Freezing one spin at a time: a lower bound for a 15-site piece of the square lattice in the Hubbard model

The sites, with one orbital each, lie on a square grid:

 1   2           3
 4   5   6   7   8   9
        10  11  12  13
        14  15

The 19 nearest-neighbour bonds are 1–2, 4–5–6–7–8–9, 10–11–12–13, 14–15, 1–4, 2–5, 3–8, 6–10, 7–11, 8–12, 9–13, 10–14 and 11–15. The Hamiltonian is H = −Σ tᵢⱼhᵢⱼ + U Σ nᵢ↑nᵢ↓, where hᵢⱼ = Σσ (c†ᵢσ cⱼσ + h.c.) hops along a bond. The hopping tᵢⱼ is 0.3 on the diagonals 1–5, 2–4, 2–6, 3–7, 3–9, 5–10, 6–11, 7–10, 7–12, 8–11, 8–13, 9–12, 10–15, 11–14 and 12–15, and 1 on the other bonds, with U = 2.

We bound E₀, the lowest energy of this finite lattice model with 14 electrons, from below using only 15×15 matrices.

Bounds are rounded outwards (lower ones down, upper ones up), unless marked “about”. Gaps and percentages come from the printed numbers.

The one-electron levels are −3.527, −2.566, −2.108, −1.138, −0.541, −0.409, 0.293, 0.373, 0.691, 0.877, 0.934, 1.300, 1.756, 1.822 and 2.244, so 14 free electrons close a shell below a gap of 0.080. Minimizing the one-body part and the interaction separately gives about −19.99. From above, the best determinant found, which breaks spin symmetry with |n↑ − n↓| up to 0.64, gives −13.859 and a matrix-product state of bond dimension 200 gives E₀ ≤ −14.690, a correlation energy of 0.831.

Every multiplet has a state with seven electrons of each spin. Write H = H↑ + H↓, where H↑ has the up spins' one-body terms and half of the interaction. The down electrons don't move in H↑ (a Falicov–Kimball model), so its minimum is found by freezing them on seven sites, raising those by 1, and filling the lowest seven levels. H↓ has the same minimum. There are 6,435 patterns, and all were bounded in interval arithmetic in 0.4 s. These are the lowest eight and the highest two. A bond is cut if just one of its ends holds a frozen electron.

frozen on | equivalent patterns | nearest-neighbour bonds cut | moving electrons there | energy ≥
{1, 5, 7, 9, 10, 12, 15} | 1 | 18 | 1.77 | −7.7790
{1, 5, 7, 8, 9, 10, 15} | 1 | 15 | 1.79 | −7.7670
{1, 5, 8, 9, 10, 12, 15} | 1 | 15 | 1.82 | −7.7478
{1, 3, 5, 7, 9, 10, 15} | 1 | 16 | 1.77 | −7.7457
{1, 5, 7, 8, 10, 12, 15} | 1 | 16 | 1.85 | −7.7331
{1, 5, 7, 8, 9, 12, 15} | 1 | 13 | 1.83 | −7.7274
{1, 5, 7, 8, 10, 13, 15} | 1 | 17 | 1.82 | −7.7231
{1, 5, 7, 8, 10, 11, 15} | 1 | 13 | 1.88 | −7.7207
{1, 3, 4, 8, 9, 12, 13} | 1 | 4 | 2.37 | −7.0631
{1, 3, 4, 8, 12, 13, 14} | 1 | 8 | 2.35 | −7.0528

With {1, 5, 7, 9, 10, 12, 15} frozen, the filled levels are −3.081, −2.142, −1.711, −0.744, −0.391, −0.035 and 0.326, and the next is 0.943. Before rounding, the filled levels add up to the table's first energy, so E₀ ≥ 2×(−7.7790) = −15.5580. That closes 84% of the distance from −19.99 to the upper bound and leaves 104% of the correlation energy.

Nothing yet makes the frozen and the moving electrons share one density, as the two spins do at Sᶻ = 0 in any multiplet. Adding Σ wᵢ(nᵢ↑ − nᵢ↓) to H↑ and subtracting it from H↓ leaves H unchanged, and keeps the halves mirror images. A moving electron now pays wᵢ and a frozen one −wᵢ. The table gives densities per spin and site for the pattern above, each rounded on its own, and tuned values of w, with w₁ = 0.

site | frozen | moving | trial state | w
1 | 1 | 0.23 | 0.50 | 0
2 | 0 | 0.81 | 0.50 | −0.02
3 | 0 | 0.56 | 0.49 | 0.02
4 | 0 | 0.82 | 0.50 | 0.02
5 | 1 | 0.25 | 0.48 | −0.05
6 | 0 | 0.66 | 0.47 | −0.03
7 | 1 | 0.26 | 0.43 | −0.02
8 | 0 | 0.45 | 0.44 | −0.07
9 | 1 | 0.24 | 0.45 | −0.02
10 | 1 | 0.26 | 0.45 | −0.03
11 | 0 | 0.59 | 0.43 | −0.07
12 | 1 | 0.28 | 0.45 | 0
13 | 0 | 0.66 | 0.48 | 0.05
14 | 0 | 0.68 | 0.47 | 0.04
15 | 1 | 0.24 | 0.45 | −0.04

lowest patterns now | bonds cut | filled levels' sum ≥ | Σw over the pattern | energy ≥
{2, 4, 6, 8, 11, 13, 14} | 19 | −7.7630 | −0.08 | −7.6830
{1, 5, 7, 9, 10, 12, 15} | 18 | −7.8423 | −0.16 | −7.6823
{1, 3, 5, 7, 9, 10, 15} | 16 | −7.8202 | −0.14 | −7.6802
{1, 3, 7, 9, 10, 12, 15} | 16 | −7.7684 | −0.09 | −7.6784
{2, 3, 4, 7, 9, 12, 14} | 15 | −7.6561 | 0.02 | −7.6761
{1, 3, 5, 7, 9, 10, 12} | 17 | −7.7758 | −0.1 | −7.6758

So E₀ ≥ 2×(−7.6830) = −15.3660, and the gap shrinks by 22%, to 81% of the correlation energy. For other U and electron numbers N the same steps give:

U | N | a lowest pattern at w = 0 | bonds cut | E₀ ≥ | with tuned w | E₀ ≤ (determinant)
−4 | 14 | {2, 4, 6, 8, 11, 13, 14} | 19 | −39.441 | −39.164 | −36.367
0.5 | 14 | {1, 5, 7, 8, 9, 10, 15} | 15 | −18.703 | −18.582 | −18.361
4 | 14 | {1, 5, 7, 9, 10, 12, 15} | 18 | −12.673 | −12.479 | −9.451
8 | 14 | {1, 3, 5, 7, 9, 10, 15} | 16 | −9.438 | −9.208 | −5.873
16 | 14 | {2, 3, 4, 9, 10, 12, 15} | 15 | −6.845 | −6.594 | −3.713
2 | 8 | {2, 3, 9, 13} | 5 | −17.472 | −17.039 | −16.480
2 | 10 | {2, 3, 4, 12, 14} | 10 | −17.671 | −17.347 | −16.486
2 | 12 | {2, 4, 5, 7, 10, 15} | 11 | −17.229 | −16.696 | −15.644
2 | 16 | {1, 5, 8, 10, 11, 13, 14, 15} | 14 | −12.888 | −12.431 | −10.817
2 | 18 | {5, 6, 7, 8, 10, 11, 12, 14, 15} | 5 | −9.301 | −8.472 | −7.090
2 | 20 | {2, 5, 6, 7, 8, 10, 11, 12, 13, 15} | 7 | −4.675 | −3.989 | −2.872